Metropolis dynamics of the ferromagnetic Ising chain in a field

Each site of an infinite chain has a spin + or −. A configuration's weight has a factor 3 for each pair of equal neighbours and 3 for each + spin. Each site flips at the rate min(1, new weight/old weight). Bound the generator's gap Δ in equilibrium.

All bounds are rounded outwards (lower ones down, upper ones up), and the certificate's g − Σa is rounded down. The percentage width comes from the printed bounds, as does the percentage after “at least”, which is rounded down.

Minus the generator is H = Σhᵢ, where hᵢ flips site i (the dot), and is a projector times the sum g of its two rates:
context | + → − | − → + | g
+·+ | 1/27 | 1 | 28/27
+·− −·+ | 1/3 | 1 | 4/3
−·− | 1 | 1/3 | 4/3

Path coupling gives Δ ≥ κ if a one-site difference between two copies always heals faster, by κ, than it spreads. It spreads to a neighbour at the difference of that neighbour's two flip rates. The worst contexts, one for each net rate:
context | healing rate | spreading rates at offsets −1,1 | net
++·++ | 28/27 | 8/27, 8/27 | 4/9
++·−− | 4/3 | 8/27, 2/3 | 10/27
++·+− | 28/27 | 8/27, 2/3 | 2/27
−+·−− | 4/3 | 2/3, 2/3 | 0
−+·+− | 28/27 | 2/3, 2/3 | −8/27
So it fails.

On 2 free sites (in parentheses) between fixed ones, the nonzero blocks of H are
+(++,+−,−+,−−)+: [[2,−1,−1,0], [−27,36,0,−9], [−27,0,36,−9], [0,−27,−27,54]]/27, characteristic polynomial x(3x − 4)(81x² − 276x + 176), eigenvalues 0, (46 − 2√133)/27, 4/3, (46 + 2√133)/27
+(++,+−,−+,−−)− (and 1 more with this spectrum): [[10,−9,−1,0], [−27,36,0,−9], [−27,0,54,−27], [0,−27,−9,36]]/27, characteristic polynomial x(243x³ − 1224x² + 1896x − 880), eigenvalues 0, 0.860, 1.70, 2.48
−(++,+−,−+,−−)−: [[2,−1,−1,0], [−3,6,0,−3], [−3,0,6,−3], [0,−1,−1,2]]/3, eigenvalues 0, 2/3, 2, 8/3

On 3 free sites, the slowest blocks of H are
+(+++,++−,+−+,+−−,−++,−+−,−−+,−−−)− (and 1 more with this spectrum): [[11,−9,−1,0,−1,0,0,0], [−27,37,0,−9,0,−1,0,0], [−27,0,63,−27,0,0,−9,0], [0,−27,−9,45,0,0,0,−9], [−27,0,0,0,45,−9,−9,0], [0,−27,0,0,−27,81,0,−27], [0,0,−27,0,−27,0,81,−27], [0,0,0,−27,0,−9,−9,45]]/27, eigenvalues 0, 0.695, 1.20, 1.69, 1.92, …
−(+++,++−,+−+,+−−,−++,−+−,−−+,−−−)−: [[19,−9,−1,0,−9,0,0,0], [−27,45,0,−9,0,−9,0,0], [−27,0,81,−27,0,0,−27,0], [0,−27,−9,63,0,0,0,−27], [−27,0,0,0,45,−9,−9,0], [0,−27,0,0,−27,81,0,−27], [0,0,−9,0,−27,0,63,−27], [0,0,0,−9,0,−9,−9,27]]/27, characteristic polynomial x(3x − 4)(3x − 8)(729x⁵ − 8532x⁴ + 37368x³ − 75120x² + 67056x − 19456), eigenvalues 0, 0.537, 4/3, 1.80, 2.11, …

A short certificate, checked exactly, is M = {h₁,h₂} + ΣᵢΣ_P aᵢ(P) g(P) Pᵢ ≥ 0, where h = Σg(P) P, with one projector P for each context:
context | g | a₁, a₂ | g − Σa
+·+ | 28/27 | 0.36, 0.37 | 0.307
+·− | 4/3 | 0.17, 0.86 | 0.303
−·+ | 4/3 | 0.85, 0.18 | 0.303
−·− | 4/3 | 0.5, 0.53 | 0.303
The anticommutators have total weight 1 at distance 1, as in H², and farther terms commute and have products ≥ 0. So the translates of M add up to at most H² − 0.303H, and Δ ≥ 0.303.

The transfer matrix on +, − is [[9,1], [3,3]]. From x² − 12x + 24 = 0 its top eigenvalue is 6 + 2√3, with left vector (1, 0.1547) and right (1, 0.4641). Unrounded, these give P(++) = 0.887, P(+−) = 0.046, P(−+) = 0.046, P(−−) = 0.021.

Upper bounds. A test function Σₓe^(ikx)uₓ gives Δ ≤ f/S, its Dirichlet form over its variance, per site. Below, [w] is 1 where the string w occurs and 0 elsewhere. For u = spin at k = 0, f sums probability × rate × |change|² over one direction of each move that contributes: +(−→+) 0.0458 × 1 × 4; −(−→+)+ 0.0145 × 1 × 4; −(−→+)− 0.00673 × 1/3 × 4. S is the Fourier sum of the covariances at all distances, and both come from unrounded values. The best few distinct bounds from each length of string, with k the best multiple of π/2 or π/3 for each u:
u | mean | covariance at distance 0, 1, … | k | S | f | Δ ≤
spin | 0.866 | 0.250, 0.0670, 0.0179 | 0 | 0.433 | 0.250 | 0.578
[++] | 0.887 | 0.100, 0.0565, 0.0151 | 0 | 0.2544 | 0.1540 | 0.606
[+−] | 0.0458 | 0.0437, −0.00209, −0.000561 | 0 | 0.03794 | 0.03349 | 0.883
[+++] | 0.844 | 0.132, 0.0905, 0.0511 | 0 | 0.4524 | 0.2937 | 0.650
[++−] | 0.0435 | 0.0416, −0.00189, −0.00189 | 0 | 0.0327 | 0.0298 | 0.912
[++++] | 0.802 | 0.159, 0.119, 0.0818, 0.0462 | 0 | 0.687 | 0.470 | 0.685
Optimizing u on 2, 3, 4, 7, 9 sites (2, 4, 8, 64, 256 parameters, 0.3 s) gives Δ ≤ 0.5740, 0.5693, 0.56825, 0.567989, 0.567988 at k = 0.

Lower bounds. Let εₘ be the least nonzero level of m consecutive terms with the worst fixed boundary. Terms more than 1 apart commute, so their products are ≥ 0, and ‖h‖ ≤ 4/3. Squaring the block and adding its translates, as Knabe did, then gives Δ ≥ (mεₘ − 4/3)/(m − 1). Gosset and Mozgunov's weights j(m + 1 − j) on the terms give (75/77)(ε₈ − 4/45) at m = 8. More flexibly, a semidefinite program makes Σᵢⱼhᵢhⱼ/(m − |i − j|) − γΣhᵢ/m + Y⊗1 − 1⊗Y ≥ 0 on the block, where Y acts on the excited states of m − 1 terms, within each class of strings that they connect. Over all translates Y cancels and only distant products are missing, so H² ≥ γH and Δ ≥ γ.
m | largest matrix | εₘ ≥ | that boundary | Knabe | Gosset–Mozgunov | unknowns in Y | γ | seconds
2 | 4 | 2/3 | −…− | none | none | 4 | 0.312 | 0.01
3 | 8 | 0.5369 | −…− | 0.138 | 0.190 | 24 | 0.496 | 0.02
4 | 16 | 0.5179 | −…− | 0.246 | 0.299 | 112 | 0.554 | 0.03
5 | 32 | 0.5251 | −…− | 0.323 | 0.365 | 480 | 0.5656 | 0.09
6 | 64 | 0.5354 | −…− | 0.375 | 0.407 | 1984 | 0.56758 | 2
7 | 128 | 0.5432 | −…− | 0.411 | 0.432 | 8064 | 0.567912 | 64
8 | 256 | 0.5482 | −…− | 0.436 | 0.447 | – | not run | 0.1

What mattered at m = 6. Each version of that inequality is limited by a worst block state (uncertified), whose products at distance 0, 1, … add up to about the best γ, in units of its energy. With Y = 0 it has 6, 19, 25, 25, 19, 6% of its energy on successive terms, whereas Y forces equal shares.
version | % of its energy in the leading contexts | products by distance | γ
Y = 0 | +·−: 32, −·+: 32, +·+: 25, −·−: 11 | 1.258, −0.889, 0.026, 0.005, 0.001, ≈0 | 0.400
no products beyond distance 1 | −·−: 30, +·−: 29, −·+: 29, +·+: 12 | 1.297, −0.948 | 0.349
full | +·+: 57, +·−: 20, −·+: 20, −·−: 3 | 1.166, −0.614, 0.012, 0.002, 0.001, 0.0002 | 0.56758

So 0.567912 ≤ Δ ≤ 0.567988, a width of 0.013% of the upper bound. The level ε₈ ≤ 0.5483, with 4, 12, 16, 18, 18, 16, 12, 4% of its energy on successive terms, lies at least 3.4% below Δ: the ends put it inside the bulk gap.